Rydberg blockade on a 36-site patch of the square lattice, at detuning Δ = 2

36 atoms sit on a square grid of spacing 1 (dots are empty):
  .  .  1  2  3  4  .  .
  .  5  6  7  8  9 10  .
  . 11 12 13 14 15 16  .
 17 18 19 20 21 22 23 24
 25 26 27 28 29 30 31 32
  .  . 33 34 35 36  .  .
A radius of 1.6 blockades 110 pairs. No such pair may be doubly excited. In units of half the Rabi frequency, H = −Σ σˣᵢ − Δk on the allowed configurations, where k counts excited atoms and Δ = 2. Bound the lowest energy E₀.

Bounds, including those on Hψ/ψ, ⟨k⟩ and the cliques' levels, are rounded outwards (lower ones down, upper ones up). Widths come from the printed bounds.

Keeping the blockade only inside the cliques {1,2,6,7}, {3,4,8,9}, {5,11}, {10,16}, {12,13,19,20}, {14,15,21,22}, {17,18,25,26}, {23,24,31,32}, {27,28,33,34}, {29,30,35,36} enlarges the space, which can only lower the energy. Each clique is then a superatom whose drive grows as √size, with lowest level −(2 + √(4 + 4×4))/2 > −3.237 and −(2 + √(4 + 4×2))/2 > −2.733, so E₀ ≥ −8×3.237 − 2×2.733 = −31.362.

Off-diagonal elements are ≤ 0, so E₀ ≥ min Hψ/ψ for any ψ > 0 (Barta). The N(k) configurations with k excitations leave at most F(k) atoms free to be excited. Take ψ = 0.88ᵏ. Then Hψ/ψ (last column) is lowest for an excited set that leaves the most free:
k | N | such a set | its free atoms | F | −k/0.88 − 2k − 0.88F ≥
0 | 1 | {} | {1…36} | 36 | −31.68
1 | 36 | {25} | {1…16,19…24,27…36} | 32 | −31.3
2 | 520 | {25,32} | {1…16,19,20,21,22,27,28,29,30,33,34,35,36} | 28 | −30.92
3 | 3918 | {1,3,10} | {11,12,13,14,17…36} | 24 | −30.53
4 | 16,788 | {1,3,10,24} | {11,12,13,14,17…22,25…30,33,34,35,36} | 20 | −30.15
5 | 41,948 | {1,3,10,11,25} | {13,14,20…24,27…36} | 17 | −30.65
6 | 60,493 | {1,3,10,11,13,25} | {22,23,24,27…36} | 13 | −30.26
7 | 48,198 | {1,3,10,11,13,24,25} | {22,27,28,29,30,33,34,35,36} | 9 | −29.88
8 | 19,198 | {1,3,10,11,13,22,24,25} | {27,28,33,34,35,36} | 6 | −30.38
9 | 2988 | {1,3,10,11,13,22,24,25,36} | {27,28,33,34} | 4 | −31.75
10 | 64 | {1,3,10,11,13,22,24,25,27,35} | {} | 0 | −31.37
So this ψ gives E₀ ≥ −31.75. From above, ψ = 1.1ᵏ weights the rows by N×1.21ᵏ ≈ 1, 43.6, 761, 6941, 35,987, 108,802, 189,853, 183,032, 88,214, 16,613, 431. The unrounded weights give ⟨k⟩ ≥ 6.326, so E₀ ≤ −(2 + 2/1.1)⟨k⟩ ≤ −24.15.

Now let ψ be any function of k. Barta gives E₀ ≥ −30.5 if every ratio r(k) = ψ(k+1)/ψ(k) has F(k)r(k) ≤ 30.5 − 2k − k/r(k−1). Rounding each down:
  r(0) = 30.5/36 → 0.8472
  r(1) = (30.5 − 2 − 1/0.8472)/32 → 0.8537
  r(2) = (30.5 − 4 − 2/0.8537)/28 → 0.8627
  r(3) = (30.5 − 6 − 3/0.8627)/24 → 0.8759
  r(4) = (30.5 − 8 − 4/0.8759)/20 → 0.8966
  r(5) = (30.5 − 10 − 5/0.8966)/17 → 0.8778
  r(6) = (30.5 − 12 − 6/0.8778)/13 → 0.8972
  r(7) = (30.5 − 14 − 7/0.8972)/9 → 0.9664
  r(8) = (30.5 − 16 − 8/0.9664)/6 → 1.0369
  r(9) = (30.5 − 18 − 9/1.0369)/4 → 0.955
and finally 30.5 − 20 − 10/0.955 ≈ 0.029 ≥ 0. This is a tridiagonal eigenproblem with squared off-diagonals (k+1)F(k) = 36, 64, 84, 96, 100, 102, 91, 72, 54, 40. Rayleigh's upper bound replaces F(k) by its mean (k+1)N(k+1)/N(k), giving 36, 2²×520/36 ≈ 57.8, 3²×3918/520 ≈ 67.8, 4²×16788/3918 ≈ 68.6, 5²×41948/16788 ≈ 62.5, 6²×60493/41948 ≈ 51.9, 7²×48198/60493 ≈ 39.0, 8²×19198/48198 ≈ 25.5, 9²×2988/19198 ≈ 12.6, 10²×64/2988 ≈ 2.14.

Barta's and Rayleigh's bounds, each optimized separately, with parameters counted after symmetry and widths relative to the 5.9009 that driving provably gains below −20:
  ψ(k), from the two tridiagonal eigenvalues (10 parameters): [−30.4976, −24.2754], 105%
  a factor per excited atom (18 parameters, 1 s): [−30.3939, −25.1395], 89%
  × a function of k (27 parameters, 3 s): [−29.0141, −25.1853], 65%
  × a factor per free atom (44 parameters, 8 s): [−27.0418, −25.6205], 24%
  × pair factors at distance 2 in the blockade graph (119 parameters, 63 s): [−26.6864, −25.6919], 17%
  eigenvector (all 194,152 configurations, 2 s): [−25.9010, −25.9009]

Eigenvectors also give E₀ ≥ −24.0514 at Δ = 1.75 and −27.8869 at 2.25. By concavity in Δ, the ground state's ⟨k⟩ lies between 4(25.9009 − 24.0514) = 7.398 and 4(27.8869 − 25.9009) = 7.944.